OH⁸⁺ at a bond length of 2.5, lowest π state: finding a lower bound with a short, complete proof

An electron moves around two fixed nuclei on the z axis: A, of charge 8, at z = −1.25, and B, of charge 1, at z = 1.25. Its distances are a from A and b from B. E is the lowest level with angular momentum 1 about the z axis. In atomic units, without the constant Coulomb energy between A and B,
  H = −∇²/2 + V, with V = −8/a − 1/b.
A large variational calculation gives E ≈ −8.39445 (computed), and the continuum for this symmetry starts at 0. The task is to prove a lower bound without a basis set, and to find an upper bound.

Use the prolate spheroidal coordinates λ = 2(a + b)/5 and μ = 2(a − b)/5, and let p = λ² − μ², so that λ ≥ 1, −1 ≤ μ ≤ 1 and V = 28μ/(5p) − 36λ/(5p). The lowest state is unique and has no nodes beyond those that its symmetry forces, so it is χ times a function of λ and μ, where χ = x + iy. As ∇²χ = 0, ∇²(χf) = χΔf, where Δf = ∇²f + 2∇χ·∇f/χ. Then
  |∇λ|² = 16(λ² − 1)/(25p), |∇μ|² = 16(1 − μ²)/(25p), ∇λ·∇μ = 0, Δλ = 64λ/(25p), Δμ = −64μ/(25p).

The local energy of φ = χ exp(−S) is
  W = Hφ/φ = V + ΔS/2 − |∇S|²/2.
For any state ψ of this form, integration by parts gives ⟨ψ|H − W|ψ⟩ = ∫|∇ψ − ψ∇φ/φ|²/2 ≥ 0, so E ≥ inf W (Barta's inequality). Here S must be finite inside the region. It may have cusps, but no kink across a surface, which would add a delta function to W. To be checked by hand, the proof must be short, so allow at most 25 terms in the numerator of W minus a constant, as one fraction in λ and μ. Limits are for ε → 0⁺. Proved bounds are rounded outwards, the window comes from the printed bounds, and its percentage is rounded up.

A beam search adds simple terms to S one at a time, within that limit, with constants sized from the variational calculation. At each step it keeps up to three forms of S, judged by their gap to the computed E and the length of the numerator, and in all it tries about 70. The steps below retrace the start of the winning form, and show in hindsight that all but the last fall short of the final bound. Each new term is compared with others that are picked afterwards, from those that do clearly worse, or from the best few of those that are too long for the search.

Start with S = αλ + βμ, for which
  W = −8α²(λ² − 1)/(25p) − 8β²(1 − μ²)/(25p) + 4(8α − 45)λ/(25p) + 4(35 − 8β)μ/(25p).
A search over simple configurations finds a few that bound inf W from above.
  At λ = 1.2, μ = −1 (on the axis, 0.25 from A), W is W₁ = −8α²/25 + 192α/55 + 32β/11 − 356/11.
  At λ = 1.2, μ = 1 (on the axis, 0.25 from B), W is W₂ = −8α²/25 + 192α/55 − 32β/11 − 76/11.
So inf W ≤ W₁/2 + W₂/2 = −8α²/25 + 192α/55 − 216/11 = −1224/121 − 8(11α − 60)²/3025. Whatever the coefficients, that is at most −10.1.

Some candidates for a term γf, with all the coefficients optimized (computed):
  f | terms in the numerator | best γ | inf W
  μ⁴/λ² | 15 | −0.30 | −8.72
  μ⁴ | 10 | −0.17 | −8.58
  1/(2 − μ) | 17 | −1.4 | −8.41
  ln(0.5 + λ) | 11 | no gain (meaning under about 1% of what is left to gain)
The winning form has f = 1/(2 − μ), for which Δf = (32(1 − μ²)/(2 − μ)³ − 64μ/(2 − μ)²)/(25p), so that S = αλ + βμ + γ/(2 − μ).
The winning form has one more term, ln(1 + λ), which raises inf W to about −8.4003 (computed). But no short proof is found beyond this step, so stop here.
This step's optimum has α ≈ 5.03, β ≈ 5.14 and γ ≈ −1.37, and gives inf W ≈ −8.408. To leave room to round the coefficients, aim for E ≥ −8.41. No short proof of that is found, nor of E ≥ −8.413, so settle for E ≥ −8.42.

Round the coefficients to fractions one at a time, optimizing the rest again. Repeat with larger denominators, and keep the shortest proof found. With S = 5.04λ + 5.14μ − 1.38/(2 − μ),
  p(V + 8.42) = 8.42λ² − 7.2λ + 5.6μ − 8.42μ²
  pΔS/2 = 6.4512λ − 6.5792μ + 1.7664μ/(2 − μ)² − 0.8832(1 − μ²)/(2 − μ)³
  p|∇S|²/2 = 8.128512(λ² − 1) + 0.32(1 − μ²)(5.14 − 1.38/(2 − μ)²)²
The variables separate, as p(W + 8.42) = F + G with
  F = 8.128512 − 0.7488λ + 0.291488λ²
  G = −0.9792μ − 8.42μ² + 1.7664μ/(2 − μ)² − 0.8832(1 − μ²)/(2 − μ)³ − 0.32(1 − μ²)(5.14 − 1.38/(2 − μ)²)²
Numerically, F is lowest near λ = 1.28, at 7.6476, and G near μ = −0.88, at −7.6403. As p > 0, it is enough to prove F ≥ 7.644 and G ≥ −7.644.
Clearing the denominators of F,
  N = 31250(F − 7.644) = 15141 − 23400λ + 9109λ²
Put λ = 1 + w, with w ≥ 0. Then
  N = 850 − 5182w + 9109w²
Rounding each coefficient down gives N ≥ 50Q, where
  Q = 17 − 104w + 182w²
    Its terms come closest to cancelling near w = 0.31, so try simple squares, including some that are small there, and choose among them by linear programming:
    = 26(2 − 7w)²/7 + 15/7
Clearing the denominators of G,
  M = 31250(7.644 + G)(2 − μ)⁴ = 88076 + 1616μ − 183516μ² + 28952μ³ + 103319μ⁴ − 39168μ⁵ + 1071μ⁶
Put μ = 2v − 1, with 0 ≤ v ≤ 1. Then
  M = 17550 − 320076v + 3029148v² − 6379392v³ + 5043584v⁴ − 1459008v⁵ + 68544v⁶
    = 100(1 − 9v + 8v²)²(100 + 17v²) + 7000(1 − 10v + 9v²)² + 4(1 − v)³(150 + 393v + 922605v² + 4553v³)/3 + 4v²(1 − v³)(1710 + 25639v)/3 + 350
In the final forms, every term is a product of squares and of factors that are nonnegative in the allowed ranges, so W ≥ −8.42 everywhere, and E ≥ −8.42.

For an upper bound, try ψ = χP exp(−S), with S = αλ and P a polynomial. With the parameters optimized (computed), a constant polynomial gives −4.2068. Add up to three more terms, one at a time, for as long as each closes at least 5% of the gap to the computed E and leaves the working short.
For the first of them, 10 candidates are tried. The best, and a few of those that do clearly worse, would give:
  μ: −5.8657
  λ: −4.2074
  λ²μ²: −4.4129
  λ³: −4.2073
Keep μ.
The other nine are tried for the next term, and are listed in the same way:
  μ³: −5.9802
  μ²: −7.1543
  λμ: −5.8657
  λ²: −5.8657
Keep μ².
The other eight are tried for the next term, and are listed in the same way:
  λ²: −7.1543
  λ³: −7.1543
  μ³: −7.9259
  λ: −7.1543
  λμ: −7.1543
Keep μ³.

Take S = 5λ and P = 1 + 7μ − 73μ² + 85μ³. By the variational principle E ≤ ⟨WP² + |∇P|²/2⟩/⟨P²⟩, where ⟨X⟩ is the mean of X with weight |χ|² exp(−2S). Here
  W = V + ΔS/2 − |∇S|²/2 = 4(10 − λ + 7μ − 10λ²)/(5p)
  P² = 1 + 14μ − 97μ² − 852μ³ + 6519μ⁴ − 12410μ⁵ + 7225μ⁶
  |∇P|²/2 = 8(49 − 2044μ + 24837μ² − 72416μ³ + 40139μ⁴ + 74460μ⁵ − 65025μ⁶)/(25p)
The volume element times |χ|² is proportional to (1 − μ²)(λ² − 1)(λ² − μ²), with μ from −1 to 1 and λ from 1 to ∞. Every integrand is then a polynomial times exp(−kλ), and the integrals Aₙ of λⁿ exp(−kλ) obey Aₙ = A₀ + nAₙ₋₁/k.
With the exact means, ⟨P²⟩ ≈ 616.142 and ⟨WP² + |∇P|²/2⟩ ≈ −4880.38, which proves E ≤ −7.9208.

Together, −8.42 ≤ E ≤ −7.9208, a window of 0.4992. The continuum for this symmetry starts at 0, so the state is bound, and the window is at most 6.4% of its binding energy.